Relaxation rate of a kinetically constrained spin chain

In equilibrium the sites of an infinite chain independently hold 0 or 1, with probabilities 1/4 and 3/4. Site i is redrawn at rate 1 in the surroundings ·00 and at rate 2 in the surroundings ·11 (the dot is site i), and is frozen otherwise. Bound the generator's gap Δ.

All bounds are rounded outwards (lower ones down, upper ones up). The percentage width comes from the printed bounds.

Minus the generator is H = Σhᵢ, where hᵢ = g(1 − average over site i), and the rate g depends on the context, which is written with a dot for that site. A site with 11 on its right is always mobile, so that string can spread to free any site, and only constants are invariant.

On 2 free sites (in parentheses) between fixed ones, the nonzero blocks of H are
(00,01,10,11)00: [[6,−3,−3,0], [−1,1,0,0], [−1,0,4,−3], [0,0,−1,1]]/4, characteristic polynomial x(x − 1)(4x² − 8x + 1), eigenvalues 0, (2 − √3)/2, 1, (2 + √3)/2
(00,10)01: [[3,−3], [−1,1]]/4, eigenvalues 0, 1
(00,01,10,11)11: [[3,−3,0,0], [−1,4,0,−3], [0,0,3,−3], [0,−1,−1,2]]/2, eigenvalues 0, 1, 2, 3
(01,11)10: [[3,−3], [−1,1]]/2, eigenvalues 0, 2

On 3 free sites, the slowest blocks of H are
(000,001,010,011,100,101,110,111)00: [[9,−3,−3,0,−3,0,0,0], [−1,1,0,0,0,0,0,0], [−1,0,4,−3,0,0,0,0], [0,0,−1,7,0,0,0,−6], [−1,0,0,0,7,−3,−3,0], [0,0,0,0,−1,1,0,0], [0,0,0,0,−1,0,4,−3], [0,0,0,−2,0,0,−1,3]]/4, characteristic polynomial x(x − 1)(4x² − 8x + 1)(8x² − 20x + 3)(8x² − 28x + 17), eigenvalues 0, (2 − √3)/2, (5 − √19)/4, (7 − √15)/4, 1, …
(000,010,100,110)01: [[6,−3,−3,0], [−1,1,0,0], [−1,0,4,−3], [0,0,−1,1]]/4, characteristic polynomial x(x − 1)(4x² − 8x + 1), eigenvalues 0, (2 − √3)/2, 1, (2 + √3)/2
(000,100)10: [[3,−3], [−1,1]]/4, eigenvalues 0, 1
(000,001,010,011,100,101,110,111)11: [[9,−6,0,0,−3,0,0,0], [−2,8,0,−6,0,0,0,0], [0,0,6,−6,0,0,0,0], [0,−2,−2,10,0,0,0,−6], [−1,0,0,0,7,−6,0,0], [0,0,0,0,−2,8,0,−6], [0,0,0,0,0,0,6,−6], [0,0,0,−2,0,−2,−2,6]]/4, characteristic polynomial x(x − 1)(x − 2)(x − 3)(8x⁴ − 72x³ + 220x² − 264x + 105), eigenvalues 0, 0.832, 1, 1.41, 2, …

Upper bounds. A test function Σₓe^(ikx)uₓ gives Δ ≤ f/S, its Dirichlet form over its variance, per site. Below, [w] is 1 where the string w occurs and 0 elsewhere. For u = [101010] at k = π, f sums probability × rate × |change|² over one direction of each move that contributes: 1010(1→0)00 27/16384 × 1/4 × 1; 10101(1→0)00 81/65536 × 1/4 × 1; 10101(1→0)11 729/65536 × 1/2 × 1. S is the Fourier sum of the covariances at all distances, and both come from unrounded values. The best few distinct bounds from each length of string, with k the best multiple of π/2 or π/3 for each u:
u | mean | covariance at distance 0, 1, … | k | S | f | Δ ≤
[0] | 1/4 | 3/16 | 0 | 3/16 | 57/256 | 19/16
[00] | 1/16 | 15/256, 3/256 | 0 | 21/256 | 75/1024 | 25/28
[10] | 3/16 | 39/256, −9/256 | π | 57/256 | 201/1024 | 67/76
[010] | 3/64 | 183/4096, −9/4096, 27/4096 | π | 255/4096 | 183/4096 | 61/85
[110] | 9/64 | 495/4096, −81/4096, −81/4096 | π/2 | 657/4096 | 549/4096 | 61/73
[1010] | 9/256 | 0.0339, −81/65536, 351/65536, −81/65536 | π | 3249/65536 | 549/16384 | 244/361
[01010] | 9/1024 | 0.00871, −0.0000772, 0.00157, −0.0000772, … | π | 0.01263 | 549/65536 | 0.664
[101010] | 27/4096 | 0.00655, −0.0000435, 0.00119, −0.0000435, … | π | 0.00957 | 0.00628 | 0.657
Optimizing u on 2, 3, 7, 9 sites (2, 4, 64, 256 parameters, 0.5 s) gives Δ ≤ 0.859, 0.684, 0.443, 0.406.

Lower bounds. Let εₘ be the least nonzero level of m consecutive terms with the worst fixed boundary. Terms more than 2 apart commute, so their products are ≥ 0, and ‖h‖ ≤ 2. Squaring the block and adding its translates, as Knabe did, then gives Δ ≥ (mεₘ − 2² × 2)/(m − 2), which no length below makes positive. More flexibly, a semidefinite program makes Σᵢⱼhᵢhⱼ/(m − |i − j|) − γΣhᵢ/m + Y⊗1 − 1⊗Y ≥ 0 on the block, where Y acts on the excited states of m − 1 terms, within each class of strings that they connect. Over all translates Y cancels and only distant products are missing, so H² ≥ γH and Δ ≥ γ.
m | largest matrix | εₘ ≥ | that boundary | unknowns in Y | γ | seconds
3 | 8 | 0.1339 | …00 | 14 | fails (≈ −0.31) | 0.02
4 | 16 | 0.1239 | …00 | 70 | 0.0222 | 0.07
5 | 32 | 0.1230 | …00 | 310 | 0.100 | 0.2
6 | 64 | 0.1215 | …00 | 1302 | 0.113 | 1
7 | 128 | 0.1212 | …00 | 5334 | 0.119 | 31
8 | 256 | 0.1210 | …00 | – | not run | 0.1
9 | 512 | 0.1210 | …00 | – | not run | 0.7

What mattered at m = 6. Each version of that inequality is limited by a worst block state (uncertified), whose products at distance 0, 1, … add up to about the best γ, in units of its energy. With Y = 0 it has 7, 9, 25, 25, 18, 16% of its energy on successive terms (averaged over degenerate states), whereas Y forces equal shares.
version | % of its energy in the leading contexts | products by distance | γ
Y = 0 | ·00: 98, ·11: 2 | 1.017, −0.150, −1.092, ≈0, ≈0, ≈0 | none
no products beyond distance 2 | ·00: 64, ·11: 36 | 1.358, −0.508, −0.866 | none
full | ·00: 95, ·11: 5 | 1.054, −0.604, −0.385, 0.043, 0.004, 0.002 | 0.113

So 0.119 ≤ Δ ≤ 0.406, a width of 71% of the upper bound.